Two-electron density-matrix bounds for mercaptoallene (H₂CCCHSH), (6e, 6o)

The model geometry is Cs, with these bond lengths in Å: C1–C2 1.31; C2–C3 1.31; C3–S 1.77; C1–H1, C1–H2 1.09; C3–H3 1.09; S–H4 1.35. Angles: C1–C2–C3 180°, S–C3–C2 127°, H3–C3–C2 121°, H4–S–C3 97°, H1–C1–C2 122°. Dihedrals: S–C3–C1–H1 −90°, H4–S–C3–C2 0°, H3–C3–C1–H1 90°. H is the Coulomb Hamiltonian of 6 electrons in the 6 natural orbitals of a ¹A′ CASSCF/cc-pVDZ solution, with 16 inner orbitals (13 a′, 3 a″) kept full. This finite model is defined by its integrals in double precision, and its lower bounds say nothing about the continuum.

Orbitals (Cs labels; main atomic weights):
1 (a′): σ(C2–C3); C3 2s 29%, C2 2p 27%, C3 2p 18%
2 (a′): σ(C3–H3); C3 2p 52%, H3 1s 33%
3 (a″): π(C2–C3); C3 2p 51%, C2 2p 47%
4 (a″): π*(C2–C3); C2 2p 48%, C3 2p 46%
5 (a′): σ*(C2–C3, C3–H3); H3 1s 38%, C3 2s 35%
6 (a′): σ*(C2–C3, C3–H3); C3 2p 39%, C2 2s 26%, H3 1s 15%

The determinant Φ with occupations |222000⟩ lies at −513.3986 hartree. E is H's lowest singlet eigenvalue, in millihartree (mEh) from there, and −E will be called the correlation energy. How closely does each positivity condition bound E, and what does it forbid?

Energy bounds are rounded outwards (lower ones down, upper ones up). The gaps and percentages that follow come from the printed numbers, and are rounded down where marked ≥.

⟨H⟩ is linear in the one- and two-electron density matrices (the moments), so its minimum under conditions that every state obeys is a lower bound, here certified in interval arithmetic. The minimizing moments are called the optimum. With annihilators a, occupations n = a†a and their total N, ⟨B†B⟩ ≥ 0 for any linear combination B of monomials aa (D), a†a† (Q) or a†a (G). For aaa (T1) or a†aa (T2), the three-electron terms cancel in ⟨B†B + BB†⟩ ≥ 0. The moments are spin-invariant, and obey the sum rules ⟨X(N − 6)⟩ = ⟨XS_z⟩ = 0 for X = 1 or a†a. So the 6 electrons form 6 singlet and 9 triplet pairs, as do the 6 holes. The 204 distinct moments fill blocks of these sizes.
operators | A′ | A″
D, Q, spin 0 | 13 | 8
D, Q, spin 1 | 7 | 8
G, spin 0 | 20 | 16
G, spin 1 | 20 | 16
T1, spin 1/2 | 36 | 34
T1, spin 3/2 | 8 | 12
T2, spin 1/2 | 112 | 104
T2, spin 3/2 | 44 | 46

H couples Φ by V = 143 mEh to a function with occupations |220200⟩ that lies Δ = 747 above it, so those two alone reach about Δ/2 − √(V² + Δ²/4) = −26. Full CI (95 ¹A′ functions) gives a state Ψ with the leading weights |222000⟩ 0.951, |220200⟩ 0.025, |121110⟩ 0.0043, |211101⟩ 0.0039, |121101⟩ 0.0030, |202020⟩ 0.0028 and occupations 1.984, 1.980, 1.936, 0.064, 0.019, 0.017. Ψ proves E ≤ −73.4494 and is numerically exact, so a lower bound's gap to that is its own slack. Among cheaper upper bounds, CISD (31 functions) gives −71.1, CISDT (64 functions) gives −71.2 and CISDTQ (89 functions) gives −73.4308.

In the ladder, Pauli caps each spin orbital at one electron. An eigenvalue is the least value of a condition's mean square over B with coefficients of norm 1, and the last column has those below −10⁻⁵ of the next two conditions, at each optimum.
conditions | E ≥ | gap | gap over −E | seconds | eigenvalues
D | −2288 | 2214.5506 | 3015% | 0.02 | Q −2.0, G −5.9
D+Pauli | −1322 | 1248.5506 | 1700% | 0.02 | Q −1.0, G −3.2
DQ | −265.7 | 192.2506 | 262% | 0.02 | G −0.65, T1 −0.13
DG | −80.41 | 6.9606 | 9.5% | 0.04 | Q −0.022, T1 −0.020
DQG | −78.28 | 4.8306 | 6.6% | 0.04 | T1 −0.0032, T2 −0.0049
DQG+T1 | −74.364 | 0.9146 | 1.2% | 0.08 | T2 −0.00073
DQG+T2 | −73.5772 | 0.1278 | 0.17% | 0.3 | –
DQG+T1+T2 | −73.5768 | 0.1274 | 0.17% | 0.4 | –

D alone lets orbital 2 [σ(C3–H3)] hold 2.96 electrons, and Pauli closes 44% of the D gap.

The D+Pauli optimum violates Q, for example on orbitals 1 [σ(C2–C3)] and 2 [σ(C3–H3)]. Take B₁ = a†₂↑a†₂↓ and B₂ = a†₁↑a†₁↓.
rounded mean of | Ψ | D+Pauli
B₁†B₁ = (1−n₂↑)(1−n₂↓) = 1 − n₂↑ − n₂↓ + n₂↑n₂↓ | 0.006 | 0.460
B₂†B₂ = (1−n₁↑)(1−n₁↓) = 1 − n₁↑ − n₁↓ + n₁↑n₁↓ | 0.002 | 0.402
B₁†B₂ = a₂↓a₂↑a†₁↑a†₁↓ = a†₁↑a†₁↓a₂↓a₂↑ | 0.002 | −1.389
In the last column the cross term's size exceeds the Cauchy–Schwarz limit √(0.460×0.402) = 0.430. For B = B₁ + B₂, ⟨B†B⟩ = 0.460 + 0.402 − 2×1.389 = −1.916, against 0.012 in Ψ. In all, Q closes 85% of the D+Pauli gap. Imposing this 2×2 block alone gives E ≥ −1140, or 17% of the gain from Q. All of Q on these 2 orbitals gives E ≥ −834, or 46% of that gain.

The DQ optimum violates G, for example on orbitals 1 [σ(C2–C3)], 3 [π(C2–C3)], 4 [π*(C2–C3)] and 5 [σ*(C2–C3, C3–H3)]. Take B₁ = a†₅↑a₁↑, B₂ = a†₄↓a₃↓ and B₃ = a†₃↑a₄↑.
rounded mean of | Ψ | DQ
B₁†B₁ = n₁↑(1−n₅↑) = n₁↑ − n₁↑n₅↑ | 0.987 | 0.953
B₂†B₂ = n₃↓(1−n₄↓) = n₃↓ − n₃↓n₄↓ | 0.966 | 0.953
B₃†B₃ = (1−n₃↑)n₄↑ = n₄↑ − n₃↑n₄↑ | 0.031 | 0.047
B₁†B₂ = a†₁↑a₅↑a†₄↓a₃↓ = −a†₁↑a†₄↓a₅↑a₃↓ | −0.004 | 0.000
B₁†B₃ = a†₁↑a₅↑a†₃↑a₄↑ = −a†₁↑a†₃↑a₅↑a₄↑ | 0.014 | 0.195
B₂†B₃ = a†₃↓a₄↓a†₃↑a₄↑ = a†₃↑a†₃↓a₄↓a₄↑ | −0.158 | −0.226
For B = B₁ − B₂ − 4B₃, the last column gives ⟨B†B⟩ = 0.953 + 0.953 + 16×0.047 − 2×0.000 − 8×0.195 − 8×0.226 = −0.710, against 1.081 in Ψ. In all, G closes 97% of the DQ gap. Imposing this 3×3 block alone gives E ≥ −254.2, or 6.1% of the gain from G. All of G on these 4 orbitals gives E ≥ −213.8, or 28% of that gain.

The DG optimum violates Q, for example on orbitals 2 [σ(C3–H3)], 3 [π(C2–C3)] and 4 [π*(C2–C3)]. Take B₁ = a†₄↑a†₄↓, B₂ = a†₃↑a†₃↓ and B₃ = a†₂↑a†₂↓.
rounded mean of | Ψ | DG
B₁†B₁ = (1−n₄↑)(1−n₄↓) = 1 − n₄↑ − n₄↓ + n₄↑n₄↓ | 0.962 | 0.961
B₂†B₂ = (1−n₃↑)(1−n₃↓) = 1 − n₃↑ − n₃↓ + n₃↑n₃↓ | 0.026 | 0.031
B₃†B₃ = (1−n₂↑)(1−n₂↓) = 1 − n₂↑ − n₂↓ + n₂↑n₂↓ | 0.006 | 0.006
B₁†B₂ = a₄↓a₄↑a†₃↑a†₃↓ = a†₃↑a†₃↓a₄↓a₄↑ | −0.158 | −0.167
B₁†B₃ = a₄↓a₄↑a†₂↑a†₂↓ = a†₂↑a†₂↓a₄↓a₄↑ | −0.010 | −0.038
B₂†B₃ = a₃↓a₃↑a†₂↑a†₂↓ = a†₂↑a†₂↓a₃↓a₃↑ | 0.002 | −0.008
For B = B₁ + 4B₂ + 4B₃, the last column gives ⟨B†B⟩ = 0.961 + 16×0.031 + 16×0.006 − 8×0.167 − 8×0.038 − 32×0.008 = −0.343, against 0.194 in Ψ. In all, Q closes 31% of the DG gap. Imposing this 3×3 block alone gives E ≥ −80.05, or 17% of the gain from Q. All of Q on these 3 orbitals gives E ≥ −80.05, or 17% of that gain.

The DQG optimum violates T1, for example on orbitals 2 [σ(C3–H3)] and 5, 6 [σ*(C2–C3, C3–H3)]. Take B₁ = a₆↓a₆↑a₂↑ and B₂ = a₆↑a₅↓a₂↑ (braces are anticommutators).
rounded mean of | Ψ | DQG
{B₁†, B₁} = n₂↑n₆↑n₆↓ + (1−n₂↑)(1−n₆↑)(1−n₆↓) = 1 − n₂↑ − n₆↑ − n₆↓ + n₂↑n₆↑ + n₂↑n₆↓ + n₆↑n₆↓ | 0.0045 | 0.0032
{B₂†, B₂} = n₂↑n₅↓n₆↑ + (1−n₂↑)(1−n₅↓)(1−n₆↑) | 0.0019 | 0.0008
{B₁†, B₂} = −[n₂↑n₆↑ − (1−n₂↑)(1−n₆↑)]a†₆↓a₅↓ = (1 − n₂↑ − n₆↑)a†₆↓a₅↓ | −0.0026 | −0.0028
In the last column the cross term's size exceeds the Cauchy–Schwarz limit √(0.0032×0.0008) = 0.0016. For B = B₁ + B₂, ⟨B†B + BB†⟩ = 0.0032 + 0.0008 − 2×0.0028 = −0.0016, against 0.0012 in Ψ. In all, T1 closes 81% of the DQG gap. Imposing this 2×2 block alone gives E ≥ −78.19, or 2.3% of the gain from T1. All of T1 on these 3 orbitals gives E ≥ −78.15, or 3.3% of that gain.

The DQG optimum violates T2, for example on orbitals 1 [σ(C2–C3)], 2 [σ(C3–H3)], 4 [π*(C2–C3)] and 5, 6 [σ*(C2–C3, C3–H3)]. Take B₁ = a†₄↓a₆↑a₁↑ and B₂ = a†₄↓a₅↑a₂↑.
rounded mean of | Ψ | DQG
{B₁†, B₁} = n₁↑(1−n₄↓)n₆↑ + (1−n₁↑)n₄↓(1−n₆↑) = n₄↓ − n₁↑n₄↓ + n₁↑n₆↑ − n₄↓n₆↑ | 0.0054 | 0.0066
{B₂†, B₂} = n₂↑(1−n₄↓)n₅↑ + (1−n₂↑)n₄↓(1−n₅↑) | 0.0043 | 0.0015
{B₁†, B₂} = [(1−n₄↓) + n₄↓]a†₁↑a†₆↑a₅↑a₂↑ = a†₁↑a†₆↑a₅↑a₂↑ | −0.0043 | −0.0046
In the last column the cross term's size exceeds the Cauchy–Schwarz limit √(0.0066×0.0015) = 0.0031. For B = B₁ + 2B₂, ⟨B†B + BB†⟩ = 0.0066 + 4×0.0015 − 4×0.0046 = −0.0058, against 0.0054 in Ψ. In all, T2 closes 97% of the DQG gap. Imposing this 2×2 block alone gives E ≥ −78.18, or 2.1% of the gain from T2. All of T2 on these 5 orbitals gives E ≥ −76.21, or 44% of that gain.

T2 closes 86% of the DQG+T1 gap. Its eigenvalue −0.00073 at that optimum belongs to B = 0.43 a†₃↓a₄↓a₃↑ − 0.36 a†₄↓a₄↑a₃↓ − 0.34 n₃↑a₄↑ − 0.22 n₄↑a₃↑ − 0.22 a†₅↓a₅↑a₃↓ + …

The optima's moments, here and above, are uncertified. In this selection, n with no arrow counts both spins, and S is an orbital's spin.
rounded mean of | Ψ | DQG+T1+T2 | DQG+T1 | DQG | DQ
n₁ | 1.984 | 1.984 | 1.984 | 1.982 | 1.905
n₂ | 1.980 | 1.980 | 1.979 | 1.979 | 1.905
n₃ | 1.936 | 1.936 | 1.935 | 1.930 | 1.905
n₄ | 0.064 | 0.064 | 0.065 | 0.070 | 0.095
n₅ | 0.019 | 0.019 | 0.020 | 0.021 | 0.095
n₆ | 0.017 | 0.017 | 0.017 | 0.018 | 0.095
a†₄↑a†₄↓a₃↓a₃↑ | −0.158 | −0.158 | −0.159 | −0.162 | −0.226
a†₅↑a†₅↓a₂↓a₂↑ | −0.054 | −0.054 | −0.054 | −0.062 | −0.062
a†₆↑a†₆↓a₂↓a₂↑ | −0.039 | −0.039 | −0.040 | −0.044 | −0.173
S₃·S₄ | −0.005 | −0.005 | −0.005 | −0.004 | 0.000
S₁·S₃ | −0.004 | −0.004 | −0.005 | −0.006 | 0.000

So −73.5768 ≤ E ≤ −73.4494. CISD provably holds at least 71.1/78.28 ≥ 90.8% of the correlation energy by DQG, and 71.1/73.5768 ≥ 96.6% by DQG+T1+T2.